Ising model on the square-octagon lattice, with J₁, J₂, J₃, J₅, J₆ and J₆′

The infinite square-octagon lattice consists of the integer points (x, y) with exactly one coordinate divisible by 3, with metric R² = x² + y². Each site has a spin σ = ±1, and H = Σ J σᵢσⱼ, counting each pair once, with couplings labelled by symmetry class.

class | R² | example | pairs per site
1 | 1 | (1,0) to (2,0) | 1/2
2 | 2 | (1,0) to (0,1) | 1
3 | 4 | (−1,0) to (1,0) | 1/2
5 | 8 | (2,0) to (0,2) | 1
6 | 9 | (−2,0) to (1,0) | 1
6′ | 9 | (0,1) to (3,1) | 1

Bound the ground-state energy per site, E₀, for (J₁, J₂, J₃, J₅, J₆, J₆′) = (−12, 7, 7, −5, −3, 1), (3, 2, 1, −1, 1, −1) and (5, −2, 5, 4, 5, −1).

With spatial averages C = ⟨σᵢσⱼ⟩, the energy per site is E = (1/2)J₁C₁ + J₂C₂ + (1/2)J₃C₃ + J₅C₅ + J₆C₆ + J₆′C₆′. An inequality that holds in every state of a small cluster can be averaged over all the cluster's symmetry images. That makes it a linear constraint on these moments in any configuration, periodic or not. Below, a, b, c, … are the values on a cluster's sites, in order, and brackets give the classes of their pairs. Each step adds a constraint that the last optimum violates, and minimizes E again. The steps were picked from a wider search, with the final certificate known.

For (−12, 7, 7, −5, −3, 1), E = −6C₁ + 7C₂ + (7/2)C₃ − 5C₅ − 3C₆ + C₆′. Term by term, E ≥ −51/2 at the moments (C₁, C₂, C₃, C₅, C₆, C₆′) = (1, −1, −1, 1, 1, −1).
On the right triangle a (−1,0), b (1,0), c (0,1) [ac, bc in class 2; ab in 3], ⟨(a+b+c)²⟩ = 3 + 4C₂ + 2C₃ ≥ 1, as the sum is odd, so L₁ = 1 + 2C₂ + C₃ ≥ 0. It was −2 at the last optimum; now linear programming gives E ≥ −37/2 at (1, −1, 1, 1, 1, −1).
On the 4-site cluster a (1,0), b (2,0), c (0,2), d (0,1) [ab, cd in 1; da in 2; bc in 5], one of a = b, b = c, c = d, d ≠ a must fail. Their failure rates obey 2(1 − C₁)/2 + (1 − C₅)/2 + (1 + C₂)/2 ≥ 1, or L₂ = 2 − 2C₁ + C₂ − C₅ ≥ 0. It was −2; now E ≥ −31/2 at (1/2, 0, −1, 1, 1, −1).
On (−1,0), (1,0), (2,0) [bc in 1; ab in 3; ac in 6], (a+b−c)² ≥ 1 gives L₃ = 1 − C₁ + C₃ − C₆ ≥ 0. It was −3/2; now E ≥ −137/10 at (1/5, −3/5, 1/5, 1, 1, −1).
On the parallelogram a (0,2), b (−2,0), c (1,0), d (3,2) [ab, cd in 5; bc in 6; da in 6′], one of a = b, b = c, c = d, d ≠ a must fail. Their failure rates obey 2(1 − C₅)/2 + (1 − C₆)/2 + (1 + C₆′)/2 ≥ 1, or L₄ = 2 − 2C₅ − C₆ + C₆′ ≥ 0. It was −2; now E ≥ −117/10 at (1/5, −3/5, 1/5, 1, 1, 1).
On a (−2,0), b (0,−2), c (0,1), d (1,0) [cd in 2; ab in 5; bc, da in 6], one of a = b, b = c, c ≠ d, d = a must fail. Their failure rates obey (1 − C₅)/2 + 2(1 − C₆)/2 + (1 + C₂)/2 ≥ 1, or L₅ = 2 + C₂ − C₅ − 2C₆ ≥ 0. It was −8/5; now E ≥ −67/6 at (1/3, −1/3, −1/3, 1, 1/3, 1/3).
On (1,0), (2,0), (0,2) [ab in 1; ac in a further class 4, with R² = 5; bc in 5], (a−b+c)² ≥ 1 gives 1 − C₁ − C₅ + C₄ ≥ 0. On a (0,−1), b (−1,0), c (1,0), d (2,0), e (0,1) [cd in 1; ab, ac, be, ce in 2; ae, bc in 3; ad, de in 4; bd in 6], ⟨(a+b+c−d+e)²⟩ = 5 − 2C₁ + 8C₂ + 4C₃ − 2C₆ − 4C₄ ≥ 1, so 2 − C₁ + 4C₂ + 2C₃ − C₆ − 2C₄ ≥ 0. Adding these two with weights 2 and 1 cancels C₄ and leaves L₆ = 4 − 3C₁ + 4C₂ + 2C₃ − 2C₅ − C₆ ≥ 0. It was −4/3; now E ≥ −135/14 at (5/7, −3/7, 3/7, 1/7, 5/7, −1).
On a (1,3), b (3,1), c (0,1), d (1,0) [cd in 2; ab in 5; bc, da in 6′], one of a = b, b ≠ c, c ≠ d, d ≠ a must fail. Their failure rates obey (1 − C₅)/2 + 2(1 + C₆′)/2 + (1 + C₂)/2 ≥ 1, or L₇ = 2 + C₂ − C₅ + 2C₆′ ≥ 0. It was −4/7; now E ≥ −19/2 at (2/3, −1/3, 1/3, 1/3, 2/3, −2/3).
The certificate is E + 19/2 = (1/2)L₂ + (1/2)L₃ + (1/2)L₄ + (1/4)L₅ + (3/2)L₆ + (1/4)L₇, in which no term is negative. From above, a search of periodic cells suggests σ = −1 only at (0,−2), (−2,0), (−1,0), (1,0), (2,0), (4,0), (5,0), (0,1), (−3,2), (0,2), (0,4), (0,5), with periods (3,6), (6,−6) (24-site cell). Per cell 2 of 12, 16 of 24, 4 of 12, 8 of 24, 4 of 24 and 20 of 24 pairs are antiparallel, which matches the optimum, so E₀ = −19/2.
Relative to the ordering energy (a uniformly random configuration’s energy minus this one’s), 19/2, the gap went 168%, 95%, 63%, 44%, 23%, 18%, 1.5%, 0, and dropping one constraint reopens it to 3.0% (L₂), 5.3% (L₃), 5.3% (L₄), 1.8% (L₅), 18% (L₆) or 1.5% (L₇). For general couplings the multipliers are (2J₅ + 2J₆′ − 7J₁ − 2J₂ − 8J₃ − 2J₆)/24 on L₂, (J₃ + 2J₅ + 2J₆′ − J₁ − 2J₂ − 2J₆)/6 on L₃, (J₁ − 4J₂ + 2J₃ − 8J₅ + 2J₆ − 2J₆′)/12 on L₄, (J₂ − J₃ + J₅ − 2J₆)/4 on L₅, (J₁ + 2J₂ + 2J₃ − 2J₅ + 2J₆ − 2J₆′)/12 on L₆ and (4J₂ + 8J₅ + 14J₆′ − J₁ − 2J₃ − 2J₆)/24 on L₇. Varying J₆ alone, the proof holds for −6 ≤ J₆ ≤ −5/2.

For (3, 2, 1, −1, 1, −1), E = (3/2)C₁ + 2C₂ + (1/2)C₃ − C₅ + C₆ − C₆′. With L₁ to L₇, E ≥ −6 at (−1, −1, 1, 1, −1, 1).
On a (3,1), b (0,1), c (1,0), d (2,0) [cd in 1; bc, da in 2; ab in 6′], one of a = b, b ≠ c, c ≠ d, d ≠ a must fail. Their failure rates obey (1 − C₆′)/2 + 2(1 + C₂)/2 + (1 + C₁)/2 ≥ 1, or L₈ = 2 + C₁ + 2C₂ − C₆′ ≥ 0. It was −2; now E ≥ −5 at (−1, 0, −1, 1, −1, 1).
On the sites of L₃, (a+b+c)² ≥ 1 gives L₉ = 1 + C₁ + C₃ + C₆ ≥ 0. It was −2; now E ≥ −4 at (−1, −3/5, 1, 1, −1, −1/5).
On a (2,0), b (0,2), c (0,1), d (1,0) [bc, da in 1; cd in 2; ab in 5], one of a = b, b ≠ c, c ≠ d, d ≠ a must fail. Their failure rates obey (1 − C₅)/2 + 2(1 + C₁)/2 + (1 + C₂)/2 ≥ 1, or L₁₀ = 2 + 2C₁ + C₂ − C₅ ≥ 0. It was −8/5, but (−1/3, −1/3, 1/3, 1, −1, 1) still reaches −4.
On the parallelogram a (1,0), b (3,2), c (0,2), d (−2,0) [ab, cd in 5; da in 6; bc in 6′], one of a = b, b = c, c = d, d ≠ a must fail. Their failure rates obey 2(1 − C₅)/2 + (1 − C₆′)/2 + (1 + C₆)/2 ≥ 1, or L₁₁ = 2 − 2C₅ + C₆ − C₆′ ≥ 0. It was −2; now E ≥ −24/7 at (−3/7, −5/7, 3/7, 3/7, −1, 1/7).
On the parallelogram a (0,1), b (3,1), c (2,0), d (−1,0) [bc, da in 2; cd in 6; ab in 6′], one of a = b, b ≠ c, c ≠ d, d ≠ a must fail. Their failure rates obey (1 − C₆′)/2 + 2(1 + C₂)/2 + (1 + C₆)/2 ≥ 1, or L₁₂ = 2 + 2C₂ + C₆ − C₆′ ≥ 0. It was −4/7; now E ≥ −13/4 at (−1/2, −1/2, 0, 1/2, −1/2, 1/2).
On (1,0), (0,1), (3,1) [ab in 2; ac in 4; bc in 6′], (a+b−c)² ≥ 1 gives 1 + C₂ − C₆′ − C₄ ≥ 0. On a (0,−1), b (−1,0), c (1,0), d (2,0), e (0,1) [cd in 1; ab, ac, be, ce in 2; ae, bc in 3; ad, de in 4; bd in 6], ⟨(a+b+c+d+e)²⟩ = 5 + 2C₁ + 8C₂ + 4C₃ + 2C₆ + 4C₄ ≥ 1, so 2 + C₁ + 4C₂ + 2C₃ + C₆ + 2C₄ ≥ 0. Adding these two with weights 2 and 1 cancels C₄ and leaves L₁₃ = 4 + C₁ + 6C₂ + 2C₃ + C₆ − 2C₆′ ≥ 0. It was −1; now E ≥ −19/6 at (−2/3, −1/3, 1/3, 1/3, −2/3, 2/3).
The certificate is E + 19/6 = (1/4)L₈ + (1/3)L₉ + (5/12)L₁₀ + (7/24)L₁₁ + (7/24)L₁₂ + (1/12)L₁₃. Take σ = −1 only where 3x + 2y ≡ 0, 1, 2, 6, 8, 10, 11, 12, 16 mod 18 (24-site cell). Per cell 10 of 12, 16 of 24, 4 of 12, 8 of 24, 20 of 24 and 4 of 24 pairs are antiparallel, which matches the optimum, so E₀ = −19/6.
Relative to the ordering energy, 19/6, the gap went 89%, 58%, 26%, 26%, 8.3%, 2.6%, 0, and dropping one constraint reopens it to 1.8% (L₈), 11% (L₉), 16% (L₁₀), 13% (L₁₁), 3.3% (L₁₂) or 2.6% (L₁₃). As C₆ = −2/3 − (1/2)L₈ + (1/3)L₉ + (1/6)L₁₀ − (1/12)L₁₁ + (11/12)L₁₂ − (1/6)L₁₃, any configuration within ε of E₀ has −2/3 − 2ε ≤ C₆ ≤ −2/3 + (22/7)ε.

For (5, −2, 5, 4, 5, −1), E = (5/2)C₁ − 2C₂ + (5/2)C₃ + 4C₅ + 5C₆ − C₆′. With L₁ to L₁₃, E ≥ −12 at (−1, 1, 1, −1, −1, 1).
On a (1,0), b (0,1), c (0,−2), d (−2,0) [ab in 2; cd in 5; bc, da in 6], one of a = b, b ≠ c, c ≠ d, d ≠ a must fail. Their failure rates obey (1 − C₂)/2 + 2(1 + C₆)/2 + (1 + C₅)/2 ≥ 1, or L₁₄ = 2 − C₂ + C₅ + 2C₆ ≥ 0. It was −2; now E ≥ −19/2 at (−1, 1, 0, −1, 0, 1).
On the sites of L₁, (a+b−c)² ≥ 1 gives L₁₅ = 1 − 2C₂ + C₃ ≥ 0. It was −1; now E ≥ −46/5 at (−1, 3/5, 1/5, −1, −1/5, 1).
On the parallelogram a (0,2), b (3,2), c (1,0), d (−2,0) [bc, da in 5; cd in 6; ab in 6′], one of a = b, b ≠ c, c ≠ d, d ≠ a must fail. Their failure rates obey (1 − C₆′)/2 + 2(1 + C₅)/2 + (1 + C₆)/2 ≥ 1, or L₁₆ = 2 + 2C₅ + C₆ − C₆′ ≥ 0. It was −6/5; now E ≥ −8 at (−1, 3/5, 1/5, −1, −1/5, −1/5).
On a (1,0), b (−2,0), c (0,2), d (2,0) [da in 1; bc, cd in 5; ab in 6], one of a = b, b ≠ c, c ≠ d, d ≠ a must fail. Their failure rates obey (1 − C₆)/2 + 2(1 + C₅)/2 + (1 + C₁)/2 ≥ 1, or L₁₇ = 2 + C₁ + 2C₅ − C₆ ≥ 0. It was −4/5; now E ≥ −23/3 at (−1, 2/3, 1/3, −2/3, −1/3, 1/3).
On a (1,0), b (0,1), c (0,2), d (2,0) [bc, da in 1; ab in 2; cd in 5], one of a = b, b ≠ c, c ≠ d, d ≠ a must fail. Their failure rates obey (1 − C₂)/2 + 2(1 + C₁)/2 + (1 + C₅)/2 ≥ 1, or L₁₈ = 2 + 2C₁ − C₂ + C₅ ≥ 0. It was −4/3, but (−1/3, 1/3, −1/3, −1, −1/3, −1/3) still reaches −23/3.
On (−2,0), (1,0), (0,2) [bc in 4; ac in 5; ab in 6], (a+b+c)² ≥ 1 gives 1 + C₅ + C₆ + C₄ ≥ 0. On a (0,−1), b (−1,0), c (1,0), d (2,0), e (0,1) [cd in 1; ab, ac, be, ce in 2; ae, bc in 3; ad, de in 4; bd in 6], ⟨(b+c+d−a−e)²⟩ = 5 + 2C₁ − 8C₂ + 4C₃ + 2C₆ − 4C₄ ≥ 1, so 2 + C₁ − 4C₂ + 2C₃ + C₆ − 2C₄ ≥ 0. Adding these two with weights 2 and 1 cancels C₄ and leaves L₁₉ = 4 + C₁ − 4C₂ + 2C₃ + 2C₅ + 3C₆ ≥ 0. It was −4/3; now E ≥ −29/4 at (−1/2, 0, 0, −1, −1/2, −1/2).
The certificate is E + 29/4 = (15/8)L₉ + (19/32)L₁₄ + L₁₆ + (5/32)L₁₈ + (5/16)L₁₉ + (5/8)(1 + C₅). Take σ = −1 only where 2x + y ≡ 0, 1 mod 4 (16-site cell). Per cell 6 of 8, 8 of 16, 4 of 8, 16 of 16, 12 of 16 and 12 of 16 pairs are antiparallel, which matches the optimum, so E₀ = −29/4.
Relative to the ordering energy, 29/4, the gap went 66%, 31%, 27%, 10%, 5.7%, 5.7%, 0, and dropping one constraint reopens it to 23% (L₉), 7.3% (L₁₄), 21% (L₁₆) or 5.7% (L₁₉). Dropping just L₁₈ costs nothing. For general couplings the multipliers are (J₁ + 4J₂ + 2J₃ + 2J₆ + 2J₆′)/8 on L₉, (J₁ + 4J₂ − 10J₃ + 18J₆ + 18J₆′)/32 on L₁₄, −J₆′ on L₁₆, (7J₁ − 4J₂ − 6J₃ − 2J₆ − 2J₆′)/32 on L₁₈, (2J₃ − J₁ − 4J₂ − 2J₆ − 2J₆′)/16 on L₁₉ and (4J₂ + 2J₃ + 8J₅ + 14J₆′ − J₁ − 2J₆)/8 on (1 + C₅). Varying J₆′ alone, the proof holds for −19/14 ≤ J₆′ ≤ 0.

The searches whose results were kept took 0.3 s.